Moment hierarchy for the spin-1/2 Heisenberg model on the square-hexagon-dodecagon lattice, J = (1, 0.5, 1)

Spins 1/2 sit on the infinite square-hexagon-dodecagon lattice (4.6.12). Its 2D cell has twelve sites (A1 to A12), and A10(−1,1) is A10 shifted by (−1,1) cells. Each cell's 18 bonds form three symmetry classes:
class 1, J₁ = 1: A1–A4, A2–A3, A5–A6, A7–A9, A8–A11, A10–A12 (making dimers)
class 2, J₂ = 0.5: A1–A2, A3–A4, A5–A11, A6–A8, A7–A10, A9–A12 (making dimers)
class 3, J₃ = 1: A1–A5, A2–A10(−1,1), A3–A8(0,1), A4–A9, A6–A7, A11–A12(−1,0) (making dimers)
H = Σ J Sᵢ·Sⱼ counts each bond once, with ħ = 1. Bound the ground-state energy per site, e.

Bounds and proved ranges are rounded outwards (lower ends down, upper ends up), and a tiny safety margin can shift even round values. Gaps and percentages come from the printed numbers.

Let c₁, c₂, c₃ be the means of ⟨S·S⟩ over each class. Then e = 0.5 c₁ + 0.25 c₂ + 0.5 c₃. Squares give a first bound. Their four-spin terms cancel by S×S = iS, and an unbonded pair is given its extreme S·S.
Let S be A1's spin, and L₁ the spin of A4, L₂ the spin of A2 and L₃ the spin of A5. For U = −2.14 S − 0.5 L₁ − 0.21 L₂ − 0.5 L₃ + iS×(L₁ + 0.43 L₂ + L₃) and V = 1.07 + S·(L₁ + 0.43 L₂ + L₃),
  0 ≤ U†·U + V² = 4.5796 + 6.56 S·L₁ + 3.2939 S·L₂ + 6.56 S·L₃ + L₁² + 0.855 L₁·L₂ + 2L₁·L₃ + 0.182775 L₂² + 0.855 L₂·L₃ + L₃².
On average S·L₁ = c₁, S·L₂ = c₂, S·L₃ = c₃, L₁² = 0.75, L₁·L₂ ≤ 0.25, L₁·L₃ ≤ 0.25, L₂² = 0.75, L₂·L₃ ≤ 0.25 and L₃² = 0.75, so 6.56 c₁ + 3.2939 c₂ + 6.56 c₃ ≥ −1143069/160000.
Multiplying by 0.07622 gives e ≥ −0.54453 + R, with the remainder R = −0.000004 c₁ − 0.00107 c₂ − 0.000004 c₃ (rounded away from zero). Since c₁ ≤ 1/4, c₂ ≤ 1/4 and c₃ ≤ 1/4, R ≥ −0.00027. So e ≥ −0.5448.

Any state bounds e from above. These repeat a unit along the given cell vectors, perhaps with commuting or disjoint gates on top, so that interval arithmetic can evaluate them on the infinite lattice.
optimized unit | repeated by | e ≤
twelve unentangled spins | (1,0) (0,1) | −0.3125 + 10⁻⁶
twelve spins with 18 commuting gates exp(−iθSᶻSᶻ), one a bond, in local axes | (1,0) (0,1) | −0.4483
one 12-site cluster | (1,0) (0,1) | −0.4732
two 12-site clusters joined by four 4-site gates | (1,0) (1,−2) | −0.4800

The matrix ⟨P†Q⟩ over any list of operators is positive semidefinite in every state. A ground state averaged over symmetries keeps its energy, so entries can be equated under translations and 12 point operations, and many vanish or coincide by spin symmetries and time reversal. Optimizing over the remaining entries, or moments, is a semidefinite program, whose dual certificate is verified in interval arithmetic. The list is centred on A1, with 1 included, and reach is the sum of an operator's sites' distances from the centre, in bonds. For example, with A1, A4, A2 as sites 0 to 2, the matrix's real part, summed over components, includes
P \ Q | S₀ | S₁ | S₂ | iS₀×S₁ | iS₀×S₂
S₀ | 3/4 | c₁ | c₂ | −c₁ | −c₂
S₁ | c₁ | 3/4 | ⟨S₁·S₂⟩ | c₁ | 0
S₂ | c₂ | ⟨S₁·S₂⟩ | 3/4 | 0 | c₂
iS₀×S₁ | −c₁ | c₁ | 0 | 3/8 − (1/2)c₁ | (1/2)⟨S₁·S₂⟩
iS₀×S₂ | −c₂ | 0 | c₂ | (1/2)⟨S₁·S₂⟩ | 3/8 − (1/2)c₂

rung | operators added (how many) | moments | e ≥ | relative gap to −0.4800 | uncertified c₁, c₂, c₃ | seconds
1 | Sᵢ to reach 1 (4) | 6 | −0.9376 | 95% | −0.75, −0.75, −0.75 | <0.1
2 | Sᵢ to reach 6 (52) | 112 | −0.9376 | 95% | −0.75, −0.75, −0.75 | <0.1
3 | Sᵢ·Sⱼ on bonds to reach 5 (18) | 157 | −0.6561 | 37% | −0.54, −0.49, −0.53 | <0.1
4 | Sᵢ×Sⱼ on bonds to reach 7 (30) | 330 | −0.5116 | 6.6% | −0.45, −0.24, −0.45 | 0.2
5 | rank-2 SᵢSⱼ on bonds to reach 5 (18) | 330 | −0.5116 | 6.6% | −0.45, −0.24, −0.45 | 0.2
6 | products of spins two steps apart to reach 4 (63) | 868 | −0.5054 | 5.3% | −0.45, −0.25, −0.43 | 0.6
7 | three-spin products to reach 4 (40) | 1372 | −0.4959 | 3.3% | −0.45, −0.22, −0.43 | 2
8 | Sᵢ to reach 8 (88); Sᵢ·Sⱼ on bonds to reach 7 (30); Sᵢ×Sⱼ on bonds to reach 13 (90); rank-2 SᵢSⱼ on bonds to reach 7 (30); products of spins two steps apart to reach 8 (180); three-spin products to reach 9 (172) | 6952 | −0.4936 | 2.8% | −0.45, −0.21, −0.43 | 130
Rank 2 is the symmetric traceless part of the tensor product, and pairs two steps apart get all three products. Three-spin products live on connected triples, as Sᵢ(Sⱼ·Sₖ) and Sᵢ·(Sⱼ×Sₖ). The levels of a two-arm star require c₁ + c₂ ≥ −1, but rungs 1, 2 and 3 have −1.50, −1.50 and −1.03. Rung 4 has −0.69.

Starting from rung 7's −0.4959, each group of operators is either dropped or extended by one shell, and the extensions' gains were used to choose rung 8:
operators | e ≥ if dropped | next reach (how many) | moments | e ≥ if extended
Sᵢ | −0.4999 | 7 (69) | 1579 | −0.4959
Sᵢ·Sⱼ on bonds | −0.4960 | 7 (30) | 1465 | −0.4959
Sᵢ×Sⱼ on bonds | −0.5007 | 9 (45) | 1598 | −0.4955
rank-2 SᵢSⱼ on bonds | −0.4959 | 7 (30) | 1465 | −0.4959
products of spins two steps apart | −0.4976 | 6 (114) | 1816 | −0.4954
three-spin products | −0.5054 | 5 (52) | 1611 | −0.4956
Dropping three-spin products costs most, 0.0095 or 60% of that rung's gap. Adding Sᵢ·Sⱼ on bonds gained 0.2815 at first, but only 0.0001 of that is lost by dropping them now.

Rung 8 raises the −0.5448 worked out above to −0.4936, with a separate certificate that isn't printed. So −0.4936 ≤ e ≤ −0.4800, which is 0.1675 to 0.1811 below the unentangled state's −0.3125. Quantum Monte Carlo on 768 sites at temperature 1/40 gives an uncertified −0.4861 ± 0.0001, 55% of the way from the lower bound to the upper. Minimizing and maximizing a mean under rung 7 and e ≤ −0.4800 bounds it too.
symmetry-averaged mean | rung 8, uncertified | best trial state | proved range
c₁ | −0.453 | −0.484 | −0.603 to −0.282
c₂ | −0.213 | −0.126 | −0.376 to −0.059
c₃ | −0.427 | −0.413 | −0.587 to −0.252
S·S on A1–A3 (2 steps) | 0.159 | not run | 0.042 to 0.233
S·S on A1–A6 (2 steps) | 0.202 | not run | 0.136 to 0.240
S·S on A1–A7 (3 steps) | −0.210 | not run | −0.318 to −0.088
S·S on A1–A8 (3 steps) | −0.126 | not run | not run
S·S on A1–A10 (4 steps) | 0.121 | not run | not run

At other values of J₂, rung 7 and a state with commuting gates, its repeating unit and angles chosen afresh for each row, give these bounds, beside the rung's uncertified means:
J₂ | e ≥ | e ≤ | relative gap | c₁ | c₂ | c₃ | S·S on A1–A3
−0.1 | −0.4682 | −0.4111 | 14% | −0.47 | 0.04 | −0.47 | −0.04
0.1 | −0.4683 | −0.4114 | 14% | −0.47 | −0.04 | −0.47 | 0.04
0.3 | −0.4776 | −0.4279 | 12% | −0.46 | −0.14 | −0.45 | 0.12
0.7 | −0.5221 | −0.4730 | 10% | −0.44 | −0.30 | −0.40 | 0.20
0.9 | −0.5553 | −0.5024 | 11% | −0.42 | −0.36 | −0.37 | 0.22
1.3 | −0.6404 | −0.5771 | 11% | −0.36 | −0.48 | −0.29 | 0.22